A particle in a floor plan of six rectangles

· A B C
D E · ·
F · · ·

The columns are 3, 4, 2 and 1 wide, and the rows, from the top, 1, 1 and 3 high. Bound the lowest eigenvalue λ of the continuum −∇² in the lettered region, with ψ = 0 on its walls. How is the kinetic energy shared between the directions?

Bounds, including the ranges in percent, are rounded outwards (lower ones down, upper ones up). Gaps and those ranges come from the printed bounds.

Enlarging the region lowers λ, so the enclosing 10×5 box gives λ ≥ π²(1/100 + 1/25) ≥ 0.4934. Rounding it into a disc of the same area 23 also lowers it (Faber–Krahn), so λ ≥ 2.4048²π/23 ≥ 0.7899. Along a wall-to-wall chord of length ℓ, the kinetic energy is at least π²/ℓ² per unit probability. Summed over the axis-parallel chords through a point, 1/ℓ² is 1/49 + 1/16 = 65/784 in D; 1/16 + 1/9 = 25/144 in F; 1/49 + 1/4 = 53/196 in A and E; 1/49 + 1 = 50/49 in B and C. So λ ≥ 65π²/784 ≥ 0.8182.

The inscribed 3×4 rectangle DF gives λ ≤ 25π²/144 ≤ 1.714. A better trial state mixes the normalized ground states of two rectangles, each extended by zero: u₁ on DF (3×4, level 1.714) and u₂ on DE (7×1, level 10.08). Where they overlap, (∫uᵢuⱼ, ∫∇uᵢ·∇uⱼ) is (0.119, 0.0978) for u₁u₂. These are rounded to the safe side, and ψ = 100u₁ + u₂ has ∫ψ² ≥ 10024.8 and ∫|∇ψ|² ≤ 17169.64, so λ ≤ 1.713.

Hersch's method gives each shared edge its own number p, and adds p∫ψ² over that edge to the energy on one side and −p∫ψ² on the other, which changes nothing in total. Each rectangle then separates into intervals with these Robin coefficients at their ends (∞ at walls), and λ is at least the lowest rectangle's level. The table gives each interval's two coefficients and its ground state, with rounded constants and coordinates measured within the rectangle, and adds up the exact levels, each rounded down.

rectangle | x ends: ground state | y ends: ground state | level ≥
A | (∞, 2.86): sin(0.723x) | (−0.58, ∞): sin(1.08(1−y)) | 0.523 + 1.159 = 1.682
B | (−2.86, 2.88): sinh(2.86(2−x) + 2.8) | (∞, ∞): sin(πy) | −8.180 + 9.869 = 1.689
C | (−2.88, ∞): sinh(2.86(1−x)) | (∞, ∞): sin(πy) | −8.187 + 9.869 = 1.682
D | (∞, 1.35): sin(0.858x) | (−0.66, ∞): sin(0.976(1−y)) | 0.736 + 0.953 = 1.689
E | (−1.35, ∞): sinh(1.35(4−x)) | (∞, 0.58): sin(1.87y) | −1.823 + 3.501 = 1.678
F | (∞, ∞): sin(πx/3) | (∞, 0.66): sin(0.762y) | 1.096 + 0.580 = 1.676

Hence λ ≥ 1.676, set by F. Subdividing tightens this. Each row below uses the optimal p on its grid for the lower bound, and Rayleigh–Ritz with piecewise biquadratic functions for the upper one. Graded parts grow as 1:3:5:… from both ends.

parts per side | numbers p | functions | lower | upper | gap/upper | time
1 | 5 | 11 | 1.678 | 1.729 | 2.9% | 5 ms
2 equal | 34 | 69 | 1.691 | 1.715 | 1.4% | 10 ms
4 equal | 164 | 329 | 1.6976 | 1.7048 | 0.42% | 30 ms
8 equal | 712 | 1425 | 1.7005 | 1.7036 | 0.18% | 70 ms
8 graded | 712 | 1425 | 1.7020 | 1.7033 | 0.076% | 70 ms
16 graded | 2960 | 5921 | 1.70279 | 1.70313 | 0.020% | 0.3 s

The certificate's 1.676 closes 97% of the gap between the chords' 0.8182 and the upper bound 1.70313.

Let T be the ground state's kinetic energy along the x axis. Multiplying that term by t is the same as dividing lengths along the axis by √t, and the new level is at most 1.70313 + (t − 1)T.

t | lower | upper | hence
0.25 | 0.88970 | 0.88981 | T ≤ 1.09
0.64 | 1.3132 | 1.3136 | T ≤ 1.09
0.81 | 1.4973 | 1.4978 | T ≤ 1.09
1.21 | 1.9289 | 1.9298 | T ≥ 1.07
1.44 | 2.1762 | 2.1772 | T ≥ 1.07
4 | 4.430 | 4.445 | T ≥ 0.908

With 1.70279 ≤ λ ≤ 1.70313, T is 62% to 65% of λ along x (the best trial state has 63.4%).